Ground state of a quantum graph with four independent loops and four Dirichlet ends

The wires are AB, AC, AK, CD, CF, DE, DG, DK, EH, FI, GH, GJ, HJ, IK, EO, FO, IO, JO of length 1. On each, the Hamiltonian is −d²/dx². At an end marked O, ψ = 0. At the vertices A to K, ψ is continuous and its outgoing slopes add up to zero. Bound the lowest level λ₁.

Bounds are rounded outwards (lower ones down, upper ones up), and the tabulated energies are rounded up. Gaps come from the printed bounds.

The total length is 18, and cutting AB would isolate a part from O, so rearrangement onto an interval with one free end gives λ₁ ≥ π²/1296 ≥ 0.00761.

The torsion function w solves −w″ = 1. Its vertex values, named after the vertices, obey Σ(own − neighbour's)/ℓ = Σℓ/2, summed over a vertex's wires, of lengths ℓ:

6A − 2B − 2C − 2K = 3
−2A + 2B = 1
−2A + 6C − 2D − 2F = 3
−C + 4D − E − G − K = 2
−2D + 6E − 2H = 3
−2C + 6F − 2I = 3
−2D + 6G − 2H − 2J = 3
−2E − 2G + 6H − 2J = 3
−2F + 6I − 2K = 3
−2G − 2H + 6J = 3
−2A − 2D − 2I + 6K = 3

So (A, B, C, D, E, F, G, H, I, J, K) = (2665, 2850, 2295, 2240, 1564, 1425, 2066, 1897, 1425, 1506, 2295)/370.

wire | ℓ | w, with x from the first end | maximum | ∫w | ∫w²
AB | 1 | 533/74 + x − x²/2 | 285/37 at B | 7.536 | 56.81
AC | 1 | 533/74 − x/2 − x²/2 | 7.203 at A | 6.786 | 46.14
AK | 1 | 533/74 − x/2 − x²/2 | 7.203 at A | 6.786 | 46.14
CD | 1 | 459/74 + 13x/37 − x²/2 | 6.264 at x = 13/37 | 6.212 | 38.59
CF | 1 | 459/74 − 137x/74 − x²/2 | 6.203 at C | 5.110 | 26.58
DE | 1 | 224/37 − 491x/370 − x²/2 | 224/37 at D | 5.224 | 27.57
DG | 1 | 224/37 + 11x/370 − x²/2 | 6.054 at x = 11/370 | 5.902 | 34.86
DK | 1 | 224/37 + 24x/37 − x²/2 | 6.264 at x = 24/37 | 6.212 | 38.59
EH | 1 | 782/185 + 7x/5 − x²/2 | 5.127 at H | 4.760 | 22.73
FI | 1 | 285/74 + x/2 − x²/2 | 3.976 at x = 1/2 | 3.935 | 15.48
GH | 1 | 1033/185 + 8x/185 − x²/2 | 5.585 at x = 8/185 | 5.439 | 29.60
GJ | 1 | 1033/185 − 75x/74 − x²/2 | 5.584 at G | 4.910 | 24.30
HJ | 1 | 1897/370 − 103x/185 − x²/2 | 5.127 at H | 4.682 | 22.02
IK | 1 | 285/74 + 211x/74 − x²/2 | 6.203 at K | 5.110 | 26.58
EO | 1 | 782/185 − 1379x/370 − x²/2 | 4.227 at E | 2.197 | 6.32
FO | 1 | 285/74 − 124x/37 − x²/2 | 3.851 at F | 2.009 | 5.27
IO | 1 | 285/74 − 124x/37 − x²/2 | 3.851 at I | 2.009 | 5.27
JO | 1 | 753/185 − 1321x/370 − x²/2 | 4.070 at J | 2.118 | 5.87

For a positive function, the least value of −w″/w is a lower bound (Barta), so λ₁ ≥ 1/max w ≥ 0.1298. As a trial state, w gives λ₁ ≤ ∫w/∫w² ≈ 86.94/478.7, at most 0.1817.

Grounding one more vertex (ψ = 0 there) gives a lowest level of at most λ₂. The new torsion function peaks at 3.924 for A, 4.675 for B, 3.603 for C, 11/3 for D, 79/13 for E, 5.493 for F, 5.764 for G, 6.248 for H, 5.493 for I, 126/19 for J and 3.603 for K. With C grounded it has A = 262/109, B = 633/218, D = 296/109, E = 1394/545, F = 120/109, G = 1906/545, H = 3769/1090, I = 393/218, J = 1536/545, K = 306/109 and peaks on GH, so Barta gives λ₂ ≥ 0.277.

The energy of w is 86.94/478.7 ≈ 0.1816, and its variance is 18/478.7 − 0.1816² ≈ 0.00462. Temple's bound is 0.1816 − 0.00462/(0.277 − 0.1816), so λ₁ ≥ 0.1331, above Barta's 0.1298. Each further step solves −v″ = w and replaces w by v. The table gives its energy and variance, and Temple's bound both with λ₂ ≥ 0.277 and with λ₂ ≥ 0.502, which an exact count of levels proves.

step | upper | variance | lower, with 0.277 | with 0.502 | smaller gap/upper | time so far
1 | 0.18161 | 0.00462 | 0.1331 | 0.1671 | 8.0% | <1 ms
2 | 0.17925 | 7.15×10⁻⁵ | 0.17851 | 0.17902 | 0.13% | 4 ms
3 | 0.1790995 | 6.54×10⁻⁶ | 0.179032 | 0.179079 | 0.011% | 7 ms
4 | 0.1790826 | 7.9×10⁻⁷ | 0.1790745 | 0.1790801 | 0.0014% | 9 ms